Second-order bounds on the valence population of Ga in HGaO

HGaO is linear, in the order H–Ga–O along z. It has Ga–H = 1.53 Å and Ga–O = 1.65 Å. Ĥ is the Coulomb Hamiltonian of 10 electrons (30 more are frozen) in 9 orbitals: 8σ² 9σ² 10σ² 4π⁴ of Hartree–Fock (RHF) in cc-pVDZ, and the 4 virtual combinations closest to the STO-3G space. Its rounded integrals define a finite-basis problem, not the continuum one. Energies are in Eh, with totals counted from E(RHF) = −1998.599 Eh. The Fock levels are 8σ −1.130 (60% on O), 9σ −0.588 (54% on Ga), 10σ −0.446 (71% on O), 4π −0.400 (84% on O), 5π 0.176 (84% on Ga), 11σ 0.193 (50% on Ga) and 12σ 0.719 (62% on Ga). Percentages are uncertified weights of orbitals on atoms and, below, of vectors in excitations i → a of the RHF determinant (only the largest are listed).

ψ is the lowest of 1436 ¹A₁ states (in C₂v), and A is the valence population of Ga, the number of electrons in its atomic orbitals. Operators are projected on these states. Atomic orbitals are the valence STO-3G functions, projected on the active orbitals and Löwdin-orthogonalized. Enclose ⟨A⟩ in ψ with a width quadratic in the error of the trial states φ: configuration interaction truncated by excitation rank. A sharp floor under the second level may be used. Bounds are rounded outwards. Widths are taken from the printed bounds; other table entries, intermediate steps and diagnostics use unrounded values.

As exceptions, shares of the width and ratios quoted in the text come from the printed numbers. The bound s on the sine of φ's angle to ψ is rounded up.

The one-electron matrix of A has the rounded eigenvalues 0 (×5), 1 (×4). Filling the unrounded ones from either end with 5 pairs gives A₋ = 0 ≤ A ≤ A₊ = 8. The second ¹A₁ level (87% 4π → 5π), rounded down, is β = 0.134. A verified Cholesky factorization of Ĥ − β plus a rank-one term proves that only ψ lies below it (this step needs the whole matrix, and is not timed below). Let E and a be the means in φ, r = (Ĥ − E)φ, σ = ‖r‖ and f = (A − a)φ. By Temple and Eckart, the sine of φ's angle to ψ is at most s = σ/√(σ² + (β − E)²).

For x ⊥ φ, subtracting [Ĥ, |x⟩⟨φ| − |φ⟩⟨x|] from A leaves ⟨A⟩ unchanged since ψ is an eigenstate (the hypervirial theorem). In φ, the mean becomes a′ = a − 2⟨r, x⟩ and the spread ρ = ‖f − Kx‖, where K is Ĥ − E projected off φ. Splitting ψ along and across φ then puts ⟨A⟩ between a′ ∓ 2sρ + s²(A∓ − a′ ∓ 2σ‖x‖), and solving Kx ≈ f removes the term linear in s.

CISDTQ5 has E = −0.0993 and σ = 0.01502, so s = 0.01502/√(0.01502² + 0.2333²) ≈ 0.0643. It has a = 2.6131, ‖f‖ = 0.9977 and ⟨r, f⟩ = 8.85×10⁻⁵. On f, K has mean 0.81713 and root mean square 0.89296, so the best multiple is x = (0.81713/0.89296²) f = 1.02 f, with ρ = 0.9977×√(1 − (0.81713/0.89296)²) ≈ 0.402. With x minimizing ρ among m vectors f, Kf, …:
m | ms | ρ | ‖x‖ | a′ | 2sρ | lower | upper
0 | – | 0.998 | 0 | 2.6131 | 0.128 | 2.47 | 2.77
1 | 5 | 0.402 | 1.02 | 2.6129 | 0.0517 | 2.55 | 2.69
2 | 9 | 0.250 | 1.29 | 2.6136 | 0.0321 | 2.570 | 2.669
4 | 14 | 0.144 | 1.46 | 2.6132 | 0.0185 | 2.583 | 2.655
8 | 20 | 0.0407 | 1.60 | 2.6133 | 0.00523 | 2.597 | 2.641
16 | 29 | 0.00250 | 1.63 | 2.6133 | 0.000322 | 2.601 | 2.637
32 | 45 | 1.16×10⁻⁶ | 1.64 | 2.6133 | 1.48×10⁻⁷ | 2.602 | 2.636

At m = 16 the bounds are 2.6133 − 0.000322 − 0.00413×(2.613 + 0.049) and 2.6133 + 0.000322 + 0.00413×(5.387 + 0.049). The two terms in ρ are then 1.8% of the width, against 85% at m = 0. The last x is 48% 4π → 5π and 28% 9σ → 11σ, and its largest contributions to a′ − a are 0.00011 (9σ² 10σ 4π³ → 5π³ 11σ² 12σ), 7.3×10⁻⁵ (9σ² 10σ² 4π² → 5π² 11σ² 12σ²) and 3.7×10⁻⁵ (9σ² 4π⁴ → 5π⁴ 11σ²).

Diagonalization gives 2.6133, from which these errors are counted. Each row uses the first m within 15% of its best width (before clipping to A's range), and the last column divides its width by 0.168, the distance from RHF's 2.445 to the uncertified true 2.613 (A₋ or A₊ marks a bound no better than that):
φ | dimension | σ | s | error of a | of the last a′ | width at m = 0 | m used | lower | upper | relative width
RHF | 1 | 0.342 | 0.932 | −0.17 | 0.083 | 8.0 | 1 | A₋ | A₊ | 48
CISD | 78 | 0.161 | 0.588 | 0.016 | −0.0067 | 5.4 | 4 | 1.2 | 4.9 | 22
CISDT | 298 | 0.0916 | 0.371 | −0.020 | −0.00095 | 2.7 | 8 | 2.1 | 3.5 | 8.3
CISDTQ | 751 | 0.0494 | 0.208 | −0.0013 | −0.00045 | 1.3 | 8 | 2.47 | 2.88 | 2.4
CISDTQ5 | 1163 | 0.0150 | 0.0643 | −0.00019 | −2.7×10⁻⁵ | 0.30 | 16 | 2.601 | 2.637 | 0.21
CISDTQ56 | 1380 | 0.00520 | 0.0224 | −4.4×10⁻⁶ | −2.6×10⁻⁶ | 0.094 | 16 | 2.6118 | 2.6161 | 0.026

From CISD to CISDTQ56, s falls 26-fold, the plain width 57-fold and the corrected one 860-fold. The RHF value, 2.44467, is first excluded by CISDTQ, and CISDTQ56 proves that correlation in this space raises ⟨A⟩ by 0.1671 to 0.1715. The net charge on Ga, 3 − ⟨A⟩, lies in [0.3839, 0.3882]. Of the uncertified shift, 0.168, changes of occupation (chiefly 9σ −0.030, 10σ −0.053, 4π −0.113, 5π +0.118 and 11σ +0.067) supply 0.096. The other 0.072 is off-diagonal, A_pq times the density matrix, with its largest terms from 4π–5π (4×0.365×0.0779 ≈ 0.11), 10σ–12σ (2×0.323×(−0.0505) ≈ −0.033) and 9σ–11σ (2×0.434×0.0282 ≈ 0.024).

Changing Ga–O from 1.65 Å, with new orbitals, CISDTQ56 gives:
Ga–O | RHF | range | s | m | ρ | a′ | lower | upper
1.90 Å | 2.43 | [0, 8] | 0.033 | 16 | 0.0049 | 2.6200 | 2.6169 | 2.6261
2.20 Å | 2.51 | [0, 8] | 0.024 | 32 | 3.9×10⁻⁵ | 2.6588 | 2.6573 | 2.6619
2.60 Å | 2.66 | [0, 8] | 0.0072 | 32 | 0.00049 | 2.73483 | 2.73468 | 2.73512

So ⟨A⟩ rises at each step from 1.65 Å to 2.60 Å.